Local energies for Rydberg atoms with blockade on a graph of five sites and eight bonds

The bonds ⟨ij⟩ are 1–2, 1–3, 2–3, 2–4, 2–5, 3–4, 3–5, 4–5. Each atom is 0 or 1 (excited, at energy δ), and bonded atoms are never both excited. Each allowed flip has amplitude −g. Enclose the lowest eigenvalue E₀ for
  (a) g = 1 on sites 2, 3 and 2 elsewhere; δ = −3 on site 1, −4 on sites 2, 3 and −1 elsewhere
  (b) g = 3; δ = −2
  (c) g = 1; δ = 1

Bounds are rounded outwards (lower ones down, upper ones up). Percentages come from the rounded numbers as printed.

(a) No off-diagonal element is positive, so by Perron–Frobenius some ground state is nonnegative and has every symmetry. Up to the site permutations (2 3) and (4 5), the amplitudes (with their weights) are ψ₁ on 00000 (1), ψ₂ on 10000 (1), ψ₃ on 01000 (2), ψ₄ on 00010 (2), ψ₅ on 10010 (2). The weight w counts the configurations that share an amplitude. H is symmetric for the squared norm Σ wψ², and ⟨H⟩ = Σ wψ(Hψ)/Σ wψ². On the amplitudes, H acts as
  (Hψ)₁ = −2ψ₂ − 2ψ₃ − 4ψ₄
  (Hψ)₂ = −2ψ₁ − 3ψ₂ − 4ψ₅
  (Hψ)₃ = −ψ₁ − 4ψ₃
  (Hψ)₄ = −2ψ₁ − ψ₄ − 2ψ₅
  (Hψ)₅ = −2ψ₂ − 2ψ₄ − 4ψ₅
The row sums are −8, −9, −5, −5, −8, so E₀ ≥ −9 (Gershgorin).

For any positive ψ, the lowest level is a weighted average of the entry-by-entry ratios Hψ/ψ, as the overlap of ψ with that nonnegative ground state shows. So the least ratio is a lower bound (Barta), while ⟨H⟩ is an upper bound. ψ = (4, 6, 2, 3, 5) gives Hψ = (−28, −46, −12, −21, −38), with ratios of about −7, −7.67, −6, −7, −7.6. The least gives E₀ ≥ −23/3 ≥ −7.6667, and ⟨H⟩ = (−112 − 276 − 48 − 126 − 380)/(16 + 36 + 8 + 18 + 50) = −471/64 ≤ −7.3593.

ψ = (10, 18, 3, 8, 15) gives Hψ = (−74, −134, −22, −58, −112), with ratios of about −7.4, −7.44, −7.33, −7.25, −7.47. The least gives E₀ ≥ −112/15 ≥ −7.4667, and ⟨H⟩ = (−740 − 2412 − 132 − 928 − 3360)/(100 + 324 + 18 + 128 + 450) = −631/85 ≤ −7.4235.

ψ = (42, 77, 13, 33, 64) gives Hψ = (−312, −571, −94, −245, −476), with ratios of about −7.43, −7.42, −7.23, −7.42, −7.44. The least gives E₀ ≥ −119/16 = −7.4375, and ⟨H⟩ = (−13104 − 43967 − 2444 − 16170 − 60928)/(1764 + 5929 + 338 + 2178 + 8192) ≤ −7.4242.

Hence −7.4375 ≤ E₀ ≤ −7.4242, a gap of 0.39% of the trial energy's depth below the best unsymmetrized configuration (at −4). Numerically (uncertified) E₀ ≈ −7.4245, so the lower bound has 98% of the slack.

(b) Now
  (Hψ)₁ = −3ψ₂ − 6ψ₃ − 6ψ₄
  (Hψ)₂ = −3ψ₁ − 2ψ₂ − 6ψ₅
  (Hψ)₃ = −3ψ₁ − 2ψ₃
  (Hψ)₄ = −3ψ₁ − 2ψ₄ − 3ψ₅
  (Hψ)₅ = −3ψ₂ − 3ψ₄ − 4ψ₅
The row sums are −15, −11, −5, −8, −10, so E₀ ≥ −15.

ψ = (6, 6, 3, 4, 5) gives Hψ = (−60, −60, −24, −41, −50), with ratios −10, −10, −8, −10.25, −10. The least gives E₀ ≥ −41/4 = −10.25, and ⟨H⟩ = (−360 − 360 − 144 − 328 − 500)/(36 + 36 + 18 + 32 + 50) = −423/43 ≤ −9.8372.

ψ = (17, 18, 7, 12, 15) gives Hψ = (−168, −177, −65, −120, −150), with ratios of about −9.88, −9.83, −9.29, −10, −10. The least gives E₀ ≥ −10, and ⟨H⟩ = (−2856 − 3186 − 910 − 2880 − 4500)/(289 + 324 + 98 + 288 + 450) ≤ −9.8909.

ψ = (63, 68, 24, 46, 58) gives Hψ = (−624, −673, −237, −455, −574), with ratios of about −9.90, −9.90, −9.875, −9.89, −9.90. The least gives E₀ ≥ −208/21 ≥ −9.9048, and ⟨H⟩ = (−39312 − 45764 − 11376 − 41860 − 66584)/(3969 + 4624 + 1152 + 4232 + 6728) ≤ −9.8959.

Hence −9.9048 ≤ E₀ ≤ −9.8959, a gap of 0.15% of the trial energy's depth below the best unsymmetrized configuration (at −4). Numerically E₀ ≈ −9.89597, so the lower bound has over 99% of the slack.

(c) Now
  (Hψ)₁ = −ψ₂ − 2ψ₃ − 2ψ₄
  (Hψ)₂ = −ψ₁ + ψ₂ − 2ψ₅
  (Hψ)₃ = −ψ₁ + ψ₃
  (Hψ)₄ = −ψ₁ + ψ₄ − ψ₅
  (Hψ)₅ = −ψ₂ − ψ₄ + 2ψ₅
The row sums are −5, −2, 0, −1, 0, so E₀ ≥ −5.

ψ = (6, 3, 2, 3, 2) gives Hψ = (−13, −7, −4, −5, −2), with ratios of about −2.17, −2.33, −2, −1.67, −1. The least gives E₀ ≥ −7/3 ≥ −2.3334, and ⟨H⟩ = (−78 − 21 − 16 − 30 − 8)/(36 + 9 + 8 + 18 + 8) = −153/79 ≤ −1.9367.

ψ = (12, 6, 4, 5, 3) gives Hψ = (−24, −12, −8, −10, −5), with ratios of about −2, −2, −2, −2, −1.67. The least gives E₀ ≥ −2, and ⟨H⟩ = (−288 − 72 − 64 − 100 − 30)/(144 + 36 + 32 + 50 + 18) = −277/140 ≤ −1.9785.

Hence −2 ≤ E₀ ≤ −1.9785, a gap of 1.1% of the trial energy's depth below the best unsymmetrized configuration (at 0). Numerically E₀ ≈ −1.9804, so the lower bound has 91% of the slack.